Order of two Bloch levels at M in a tetragonal lattice with space group P4

A particle in the infinite continuum has H = −∇² + V, with

V = 0.4 C₁ − 0.4 C₂ − 0.3 C₃ + 0.1 C₄
C₁ = cos x + cos y
C₂ = sin z
C₃ = cos x cos z + cos y cos z
C₄ = cos(2x + y) + cos(x − 2y)

The coordinates are the phases bᵢ·r of the cell's reciprocal basis, so ∇² = ∂x² + ∂y² + 1.5∂z², with energies in units of ħ²b₁²/2m. Reciprocal vectors G = (h, j, l) have integer entries, and |G|² = h² + j² + 1.5l².

At Bloch vector k = (1/2, 1/2, 0), sector A is odd under (x, y, z) → (−y, x, z). Sector B is even under (−y, x, z). Bound their lowest levels, E_A and E_B, and Δ = E_B − E_A.

Bounds and percentage ranges are rounded outwards (lower limits down, upper ones up), and each term in a sum's upper bound is rounded up. Percentages and bounds on Δ come from the printed numbers.

Term by term V ≥ −(0.4×2 + 0.4×1 + 0.3×2 + 0.1×2) = −2, and subdividing the cell proves V ≥ v = −1.73.

Sector A has symmetrized waves of kinetic energy 0.5, 2, 2, …, of which ten are needed.

function | kinetic energy t | mean square
f₁ = sin(x/2) sin(y/2) | 0.5 | 1/4
f₂ = sin(x/2) sin(y/2) cos z | 2 | 1/8
f₃ = sin(x/2) sin(y/2) sin z | 2 | 1/8
f₄ = cos(3x/2 + y/2) − cos(x/2 − 3y/2) | 2.5 | 1
f₅ = cos(3x/2 − y/2) − cos(x/2 + 3y/2) | 2.5 | 1
f₆ = cos(3x/2 + y/2) cos z − cos(x/2 − 3y/2) cos z | 4 | 1/2
f₇ = cos(3x/2 − y/2) cos z − cos(x/2 + 3y/2) cos z | 4 | 1/2
f₈ = sin(3x/2) sin(3y/2) | 4.5 | 1/4
f₉ = cos(5x/2 + y/2) − cos(x/2 − 5y/2) | 6.5 | 1
f₁₀ = cos(5x/2 + 3y/2) − cos(3x/2 − 5y/2) | 8.5 | 1

C₁f₁ = −f₁ − (1/4) f₄ + (1/4) f₅
C₂f₁ = f₃
C₃f₁ = −f₂ − (1/4) f₆ + (1/4) f₇
C₄f₁ = −(1/4) f₄ − (1/2) f₈ + (1/4) f₉ − (1/4) f₁₀
Vf₁ = −0.4 f₁ + 0.3 f₂ − 0.4 f₃ − 0.125 f₄ + 0.1 f₅ + 0.075 f₆ − 0.075 f₇ − 0.05 f₈ + 0.025 f₉ − 0.025 f₁₀

So f₁ has energy θ = 0.5 − 0.4 = 0.1, and squared couplings (after normalization) w₂ = 0.3²/2 = 0.045, w₃ = 0.4²/2 = 0.08, w₄ = 0.125²×4 = 0.0625, w₅ = 0.1²×4 = 0.04, w₆ = 0.075²×2 = 0.01125, w₇ = 0.075²×2 = 0.01125, w₈ = 0.05² = 0.0025, w₉ = 0.025²×4 = 0.0025 and w₁₀ = 0.025²×4 = 0.0025. W = V − v is nonnegative with mean 1.33 in f₁, so Cauchy–Schwarz gives W ≥ |Wf₁⟩⟨Wf₁|/⟨f₁, Wf₁⟩ (Aronszajn). This rank-one term lifts the lowest level of −∇² + v from −1.23 to at least E, for any E between that and the next level, 0.27, at which Σ w/(t + v − E) ≤ 1.33²/(E + 1.23) − 1.33. At E = −0.2 the left side is 0.125/0.47 + 0.1025/0.97 + 0.0225/2.47 + 0.0025/2.97 + 0.0025/4.97 + 0.0025/6.97 ≤ 0.266 + 0.106 + 0.010 + 0.001 + 0.001 + 0.001 = 0.385 and the right is at least 0.387, so E_A ≥ −0.2. V averages −0.4 in f₃, so f₁ + u f₃ has energy (0.1 − 0.4 u + 0.8 u²)/(1 + 0.5 u²), and u = 0.26 gives E_A ≤ 0.05.

Sector B starts at t = 0.5, 2, 2, …, of which ten are needed.

function | t | mean square
g₁ = cos(x/2) cos(y/2) | 0.5 | 1/4
g₂ = cos(x/2) cos(y/2) cos z | 2 | 1/8
g₃ = cos(x/2) cos(y/2) sin z | 2 | 1/8
g₄ = cos(3x/2 + y/2) + cos(x/2 − 3y/2) | 2.5 | 1
g₅ = cos(3x/2 − y/2) + cos(x/2 + 3y/2) | 2.5 | 1
g₆ = cos(3x/2 + y/2) cos z + cos(x/2 − 3y/2) cos z | 4 | 1/2
g₇ = cos(3x/2 − y/2) cos z + cos(x/2 + 3y/2) cos z | 4 | 1/2
g₈ = cos(3x/2) cos(3y/2) | 4.5 | 1/4
g₉ = cos(5x/2 + y/2) + cos(x/2 − 5y/2) | 6.5 | 1
g₁₀ = cos(5x/2 + 3y/2) + cos(3x/2 − 5y/2) | 8.5 | 1

C₁g₁ = g₁ + (1/4) g₄ + (1/4) g₅
C₂g₁ = g₃
C₃g₁ = g₂ + (1/4) g₆ + (1/4) g₇
C₄g₁ = (1/4) g₄ + (1/2) g₈ + (1/4) g₉ + (1/4) g₁₀
Vg₁ = 0.4 g₁ − 0.3 g₂ − 0.4 g₃ + 0.125 g₄ + 0.1 g₅ − 0.075 g₆ − 0.075 g₇ + 0.05 g₈ + 0.025 g₉ + 0.025 g₁₀

Here θ = 0.5 + 0.4 = 0.9, and w₂ = 0.3²/2 = 0.045, w₃ = 0.4²/2 = 0.08, w₄ = 0.125²×4 = 0.0625, w₅ = 0.1²×4 = 0.04, w₆ = 0.075²×2 = 0.01125, w₇ = 0.075²×2 = 0.01125, w₈ = 0.05² = 0.0025, w₉ = 0.025²×4 = 0.0025 and w₁₀ = 0.025²×4 = 0.0025. Now W has mean 2.13, and E = 0.14 lies between −1.23 and 0.27. The sum is 0.125/0.13 + 0.1025/0.63 + 0.0225/2.13 + 0.0025/2.63 + 0.0025/4.63 + 0.0025/6.63 ≤ 0.962 + 0.163 + 0.011 + 0.001 + 0.001 + 0.001 = 1.139, against 2.13²/1.37 − 2.13 ≥ 1.181, so E_B ≥ 0.14. V averages 0.4 in g₃, so g₁ + u g₃ has energy (0.9 − 0.4 u + 1.2 u²)/(1 + 0.5 u²), and u = 0.26 gives E_B ≤ 0.85.

So far 0.09 ≤ Δ ≤ 1.05, which already puts A lower. Now let P project on a sector's n functions of least kinetic energy, listed above or not. Ritz's upper bound ignores the rest. Schur's lower bound keeps the couplings to them, but lowers V to −1.73 among them. Aronszajn's lowers W = V + 1.73 ≥ 0 to WP(PWP)⁻¹PW, and also bounds the second level, which Temple's inequality needs.

sector | n | Ritz (upper) | Schur | Aronszajn | Temple | (upper − best lower)/splitting | time
A | 1 | 0.10 | −0.26 | −0.20 | −1.42 | 37% | 5 ms
A | 3 | 0.03 | −0.13 | −0.11 | −0.20 | 17% | 4 ms
A | 9 | −0.0410 | −0.0480 | −0.0476 | −0.0585 | 0.81% | 4 ms
A | 20 | −0.04544 | −0.04622 | −0.04619 | −0.04888 | 0.092% | 6 ms
A | 47 | −0.0460719 | −0.0460781 | −0.0460781 | −0.0461241 | 0.00076% | 11 ms
B | 1 | 0.90 | 0.08 | 0.14 | no bound | 93% | 5 ms
B | 3 | 0.83 | 0.48 | 0.51 | no bound | 39% | 4 ms
B | 9 | 0.7711 | 0.7691 | 0.7691 | 0.7650 | 0.25% | 5 ms
B | 20 | 0.77012 | 0.76956 | 0.76957 | 0.76785 | 0.067% | 6 ms
B | 47 | 0.7696885 | 0.7696832 | 0.7696832 | 0.7696454 | 0.00065% | 11 ms

Hence 0.8157551 ≤ Δ ≤ 0.8157666, and A is lower. Among all the levels at this k (uncertified), E_A is band 1 and E_B is band 4.

First-order perturbation theory gives Δ = 0.8. Second order gives 0.1 − 0.125/1.5 − 0.1025/2 − 0.0225/3.5 − 0.0025/4 − 0.0025/6 − 0.0025/8 ≈ −0.042366 for A, which is provably too high, by 0.45% to 0.46% of |Δ|. For B it gives 0.9 − 0.125/1.5 − 0.1025/2 − 0.0225/3.5 − 0.0025/4 − 0.0025/6 − 0.0025/8 ≈ 0.757634, which is provably too low, by about 1.5% of |Δ|.

Against E_B ≈ 0.769684 (from a more precise calculation), at n = 9 the Ritz value, 0.771026, is 0.001342 too high and the Schur bound, 0.769120, is 0.000564 too low. The omitted part of the state has mean kinetic energy 7.0 and mean potential 0.1 (uncertified), where the bound assumes −1.73. Giving every omitted function the least of their kinetic energies, 4.5, makes the Schur bound 0.766576, which multiplies its error by 5.5. Using the floor −2 instead makes the Schur bound 0.768995, which multiplies its error by 1.2.